Lower bounds from smaller clusters, for charges (+2, +1, −1, −1, −2) of masses (1, 1, 1, 1, 1)

Five point charges move in continuous three-dimensional space, with H = Σ pᵢ²/2mᵢ + Σᵢ<ⱼ qᵢqⱼ/rᵢⱼ and ħ = 1. Particles 1 to 5 have charges +2, +1, −1, −1, −2 and masses 1, 1, 1, 1, 1. E is the bottom of the spectrum, at zero total momentum, with identical particles symmetric in space. Labels such as 13 name groups of particles. Bound E by splitting H.

Bounds are rounded outwards (lower ones down, upper ones up). Gaps, and percentages of them, come from the printed numbers.

If H is split into pieces, E is at least the sum of their ground energies. An attraction −g/r with kinetic energy νk²/2, where the momentum k is conjugate to the separation, has the ground energy −g²/(2ν). An isolated pair has ν = 1/mᵢ + 1/mⱼ:
attracting pairs | g | ν | energy alone
13, 14 | 2 | 2 | −1
15 | 4 | 2 | −4
23, 24 | 1 | 2 | −0.25
25 | 2 | 2 | −1

Drop the repulsions (12, 34, 35, 45) and divide each particle's kinetic energy equally among its attractions. Rounded down, the pairs get ν₁₃ = ν₁₄ = ν₁₅ = ν₂₃ = ν₂₄ = ν₂₅ = 5/6, so E ≥ −½[3 × 4/(5/6) + 16/(5/6) + 2 × 1/(5/6)] = −18.000. Better, particle 1 gives 0.09 to 13, 0.09 to 14 and 0.82 to 15; 2 gives 0.16 to 23, 0.16 to 24 and 0.68 to 25; 3 gives 0.74 to 13 and 0.26 to 23; 4 gives 0.74 to 14 and 0.26 to 24; 5 gives 0.85 to 15 and 0.15 to 25. Then ν₁₃ = ν₁₄ = ν₂₅ = 0.83; ν₁₅ = 1.67; ν₂₃ = ν₂₄ = 0.42, and E ≥ −½[3 × 4/0.83 + 16/1.67 + 2 × 1/0.42] ≥ −14.401.

At zero total momentum p₁ can be eliminated, and any combination Σcₙpₙ with cⱼ − cᵢ = 1 (and c₁ = 0) is conjugate to the separation of i and j. A semidefinite program picks
k₁₃ = 0.341p₂ + p₃ + 0.261p₄ + 0.187p₅, ν₁₃ = 1.355
k₁₄ = 0.341p₂ + 0.261p₃ + p₄ + 0.187p₅, ν₁₄ = 1.355
k₁₅ = 0.553p₂ + 0.408p₃ + 0.408p₄ + p₅, ν₁₅ = 1.834
k₂₃ = −0.481p₂ + 0.519p₃ − 0.063p₄ − 0.052p₅, ν₂₃ = 0.763
k₂₄ = −0.481p₂ − 0.063p₃ + 0.519p₄ − 0.052p₅, ν₂₄ = 0.763
k₂₅ = −0.773p₂ − 0.171p₃ − 0.171p₄ + 0.227p₅, ν₂₅ = 1.287
To three decimals, Σνk² is 1.998p₂² + 1.999p₃² + 1.999p₄² + 1.999p₅² + 1.998p₂·p₃ + 1.998p₂·p₄ + 1.999p₂·p₅ + 2.001p₃·p₄ + 1.999p₃·p₅ + 1.999p₄·p₅, and twice the kinetic energy is 2p₂² + 2p₃² + 2p₄² + 2p₅² + 2p₂·p₃ + 2p₂·p₄ + 2p₂·p₅ + 2p₃·p₄ + 2p₃·p₅ + 2p₄·p₅. Unrounded, the latter minus the former is positive semidefinite. So E ≥ −½[2 × 4/1.355 + 16/1.834 + 2 × 1/0.763 + 4/1.287] ≥ −10.179.

A triple can also keep part of a repulsion. Each takes a positive part of the kinetic form, which fixes its three ν (rounded here, with their shares of the isolated values; the rest of each is spent in triples that lack that pair). Its energy is at least inf (hφ)/φ for its Hamiltonian h and any φ > 0 (Barta). Here log φ is a polynomial of 255 terms in compactified distances, and Bernstein expansions verify the infimum. With optimized shares:
135 (and likewise 145): potential −2/r₁₃ − 1.32/r₁₅ + 1.98/r₃₅, with ν₁₃ = 1.5075 (75%), ν₁₅ = 0.6592 (33%), ν₃₅ = 0.4791 (24%). Its pair 13 alone would have −1.327, and the triple is above −1.3389.
234: potential −0.96/r₂₃ − 0.96/r₂₄ + 1/r₃₄, with ν₂₃ = 1.387 (69%), ν₂₄ = 1.387 (69%), ν₃₄ = 0.366 (18%). Its pair 23 alone would have −0.3322, and the triple is above −0.3535.
235 (and likewise 245): potential −0.04/r₂₃ − 0.02/r₂₅ + 0.02/r₃₅, with ν₂₃ = 0.06895 (3.4%), ν₂₅ = 0.03312 (1.7%), ν₃₅ = 0.00925 (0.46%). Its pair 23 alone would have −0.0116, and the triple is above −0.0129.
125: potential −1.36/r₁₅ − 1.96/r₂₅ + 2/r₁₂, with ν₁₅ = 0.6792 (34%), ν₂₅ = 1.4108 (71%), ν₁₂ = 0.2865 (14%). Its pair 15 alone would have −1.362, and the triple is above −1.3738.
No attraction goes to 134, 123 or 124. So E ≥ −2 × 1.3389 − 0.3535 − 2 × 0.0129 − 1.3738 ≥ −4.431.

From above, the separately calculated fragments 234 + 15 give E ≤ −4.262, which 300 correlated Gaussians don't improve. Relative to that energy:
pieces | E ≥ | gap | seconds
pairs, equal shares | −18.000 | 322% | –
pairs, tuned shares | −14.401 | 238% | –
pairs, mixed momenta | −10.179 | 139% | 0.02
triples | −4.431 | 4.0% | 74
Thus −4.431 ≤ E ≤ −4.262, from the row for triples. Triples close 97% of the gap that pairs leave.

The rest is uncertified. The triples' own trial energies add up to −4.392, so up to about 23% of their gap comes from bounding them, and the rest from the splitting. With the repulsions dropped, the best triples would give about −9.95. The last column is the loss, relative to |E|, of the best splitting without that triple and its copies.
triple | loss without it
135 (×2) | 45%
234 | 7.5%
235 (×2) | under 0.5%
125 | 28%